Boundary terms in a cluster bound for the spinless model with two repulsions on the comb at n = 1/2

Spinless fermions move on an infinite one-dimensional lattice with sites A and B in each cell. Each cell's bonds, with the far end's cell offset in brackets, are of four types:
  α (backbone): A–A(1), with t = 1, V = 1
  β (teeth): A–B, with t = 0.7, V = 0.7
  γ (farther pairs): A–B(1), B–A(1), with t = 0, V = 0.25
  δ (farther pairs): A–A(2), with t = 0, V = 0.25
Coordination numbers are 7 for A, and 3 for B.

  H = Σ_bonds [−t T_ij + V q_i q_j],

with T_ij = c†_i c_j + h.c. and q_i = n_i − ½. There are n = 1/2 fermions per site, or 1 per cell, and e is the ground-state energy per site.

Take the cluster A0 A1 A2 B2 A3 A4 A5, with sites numbered 1 to 7 in that order. Sites are named by position, so B1 is site B of cell 1. Which equalities between the means of equivalent operators raise its lower bound on e most, once the weights of H's own terms are optimized?

Bounds are rounded outwards (lower ones down, upper ones up). Gaps and percentages come from the printed numbers.

Averaging a ground state over the lattice's symmetries keeps its energy and gives equivalent terms equal means. So if a cluster operator h has the same total coefficient, for each type of term, as one cell of H, then 2e = ⟨h⟩, which is at least the lowest level λ of h over all sectors of particle number. Particle–hole symmetry makes a chemical potential unnecessary. A cluster's means refer to the lowest state of h, or to a mixture if there are several. The cluster has the bonds α 12 23 35 56 67, β 34, γ 24 45, δ 13 25 36 57. Equal weights give
  h = −0.2(T_12 + T_23 + T_35 + T_56 + T_67) − 0.7 T_34 + 0.2(q_1 q_2 + q_2 q_3 + q_3 q_5 + q_5 q_6 + q_6 q_7) + 0.7 q_3 q_4 + 0.25(q_2 q_4 + q_4 q_5) + 0.0625(q_1 q_3 + q_2 q_5 + q_3 q_6 + q_5 q_7),
and e ≥ −0.74743. The largest sector has 35 states. Some of the means that should agree are (uncertified)
  T_12 0.985, T_23 0.157, T_35 0.178, T_56 0.682, T_67 0.713;
  q_1 q_2 −0.244, q_2 q_3 −0.0004, q_3 q_5 −0.004, q_5 q_6 −0.134, q_6 q_7 −0.144;
  q_1 q_3 −0.006, q_2 q_5 −0.013, q_3 q_6 −0.005, q_5 q_7 0.029.
The optimized weights round to
  h = −0.01 T_12 − 0.49 T_23 − 0.5 T_35 − 0.7 T_34 + 0.01 q_1 q_2 + 0.5 q_2 q_3 + 0.47 q_3 q_5 + 0.02 q_5 q_6 + 0.7 q_3 q_4 + 0.26 q_2 q_4 + 0.24 q_4 q_5 + 0.18 q_1 q_3 − 0.13 q_2 q_5 + 0.2 q_3 q_6.
With 0, 1, 2, … fermions the lowest levels are about 0.61, −1.163, −1.163, −1.163, −1.163, −1.163, −1.163, 0.61. The proved minimum gives e ≥ −1.16348/2 = −0.58174. A separate certificate, not shown, has less rounded coefficients, and its own minimum over all particle numbers gives −0.58129.

Upper bounds come from trial states. Uncorrelated sites, filled at random, have energy 0. A Hartree–Fock state with about equal densities on equivalent sites gives e ≤ −0.56449. A matrix-product state of bond dimension 16 gives e ≤ −0.56718. A gap is the distance from a lower bound to −0.56718, relative to the energy 0.56718 gained over the uncorrelated sites.

If operators F and G are equivalent in the lattice, a multiple of F − G may be added to h, and the best one forces ⟨F⟩ = ⟨G⟩. For the five types of operator whose means disagree most, among simple ones on up to three orbitals, imposing just the most violated relation gives
  q_1 q_5 − q_3 q_7, with mean 0.112: e ≥ −0.58067;
  T_37 − T_26, with mean 0.109: e ≥ −0.58117;
  q_2 T_16 − q_3 T_27, with mean 0.094: e ≥ −0.58105;
  q_7 T_13 − q_1 T_57, with mean 0.069: e ≥ −0.58122;
  q_6 T_13 − q_2 T_57, with mean 0.063: e ≥ −0.58120.
Each step below makes such trials and keeps the best, reoptimizing all coefficients. An arrow is a translation, and ~ another symmetry.
step | F | G | their sites | ⟨F⟩, ⟨G⟩ before | both after | lower bound | its rise as a share of the starting gap
1 | q_1 q_5 | q_3 q_7 | A0 A3 → A2 A5 | 0.118, 0.006 | 0.011 | −0.58067 | 4.4%
2 | q_1 T_25 | q_2 T_36 | A0 A1 A3 → A1 A2 A4 | 0.162, 0.003 | 0.034 | −0.58014 | 3.8%
3 | T_37 | T_26 | A2 A5 → A1 A4 | 0.003, −0.212 | −0.015 | −0.57995 | 1.3%
4 | q_1 T_45 | q_6 T_24 | A0 B2 A3 ~ A4 A1 B2 | −0.010, −0.066 | −0.013 | −0.57988 | 0.5%
5 | q_1 q_6 | q_2 q_7 | A0 A4 → A1 A5 | 0.093, −0.068 | 0.048 | −0.57968 | 1.4%
6 | q_3 T_57 | q_6 T_25 | A2 A3 A5 ~ A4 A1 A3 | 0.005, −0.101 | −0.001 | −0.57952 | 1.1%
7 | q_2 T_57 | q_7 T_25 | A1 A3 A5 ~ A5 A1 A3 | 0.055, −0.072 | −0.007 | −0.57945 | 0.5%
8 | q_1 T_24 | q_6 T_45 | A0 A1 B2 ~ A4 B2 A3 | 0.117, 0.093 | 0.108 | −0.57932 | 0.9%
9 | q_1 T_57 | q_7 T_13 | A0 A3 A5 ~ A5 A0 A2 | 0.087, −0.001 | 0.004 | −0.57928 | 0.3%
10 | q_7 T_25 | q_1 T_36 | A5 A1 A3 ~ A0 A2 A4 | 0.048, 0.006 | 0.009 | −0.57925 | 0.2%
11 | T_37 | T_15 | A2 A5 → A0 A3 | −0.0001, −0.085 | 0.005 | −0.57925 | 0%
12 | q_6 T_25 | q_5 T_13 | A4 A1 A3 → A3 A0 A2 | −0.001, −0.017 | −0.006 | −0.57899 | 1.8%
13 | q_6 T_57 | q_5 T_36 | A4 A3 A5 → A3 A2 A4 | −0.081, −0.116 | −0.115 | −0.57893 | 0.4%
14 | q_1 T_36 | q_6 T_13 | A0 A2 A4 ~ A4 A0 A2 | 0.016, 0.003 | 0.009 | −0.57887 | 0.4%
15 | q_3 T_25 | q_5 T_36 | A2 A1 A3 → A3 A2 A4 | −0.107, −0.115 | −0.110 | −0.57881 | 0.4%

At step 12 the largest mismatch, 0.032 between q_2 T_16 and q_3 T_27, would have gained 0.00001, against 0.00026 for the one kept.

Optimizing the weights of H's terms imposes 12 relations and gives −0.58129. Whole families add to that:
family | more relations | lower bound | share of that gap closed
+ q_i q_j | 4 | −0.58028 | 7.2%
+ q_k T_ij | 22 | −0.58031 | 6.9%
+ T_ij | 3 | −0.58110 | 1.3%
+ the families on up to two orbitals together | 7 | −0.57990 | 10%
+ the families on up to three orbitals together | 29 | −0.57869 | 18%
The single families' largest mismatches at the optimized weights are q_1 q_5 0.118 against q_3 q_7 0.006; q_2 T_16 0.091 against q_3 T_27 −0.003; T_37 0.004 against T_26 −0.105.
The last row took 0.3 s from a warm start, and the 15 chosen relations reach 95% of its gain over their starting point.

The gap 0.01151 of the best bound splits among the terms of H by the difference of their uncertified means:
term | coefficient per site | mean in the bound | in the best trial state | part of the gap
T_ij on α bonds | −0.5 | 0.47904 | 0.42914 | 0.02495
q_i q_j on α bonds | 0.5 | −0.06862 | −0.05877 | 0.00493
T_ij on β bonds | −0.35 | 0.72366 | 0.77456 | −0.01782
q_i q_j on β bonds | 0.35 | −0.13733 | −0.15704 | −0.00690
q_i q_j on γ bonds | 0.25 | −0.01075 | 0.01148 | 0.00556
q_i q_j on δ bonds | 0.125 | −0.00653 | −0.00032 | 0.00078
These approximate parts add up to 0.01150.

Result: −0.57869 ≤ e ≤ −0.56718, a gap of 2.0%. The lower bound comes from adding the families on up to three orbitals together, by a separate certificate that is not shown.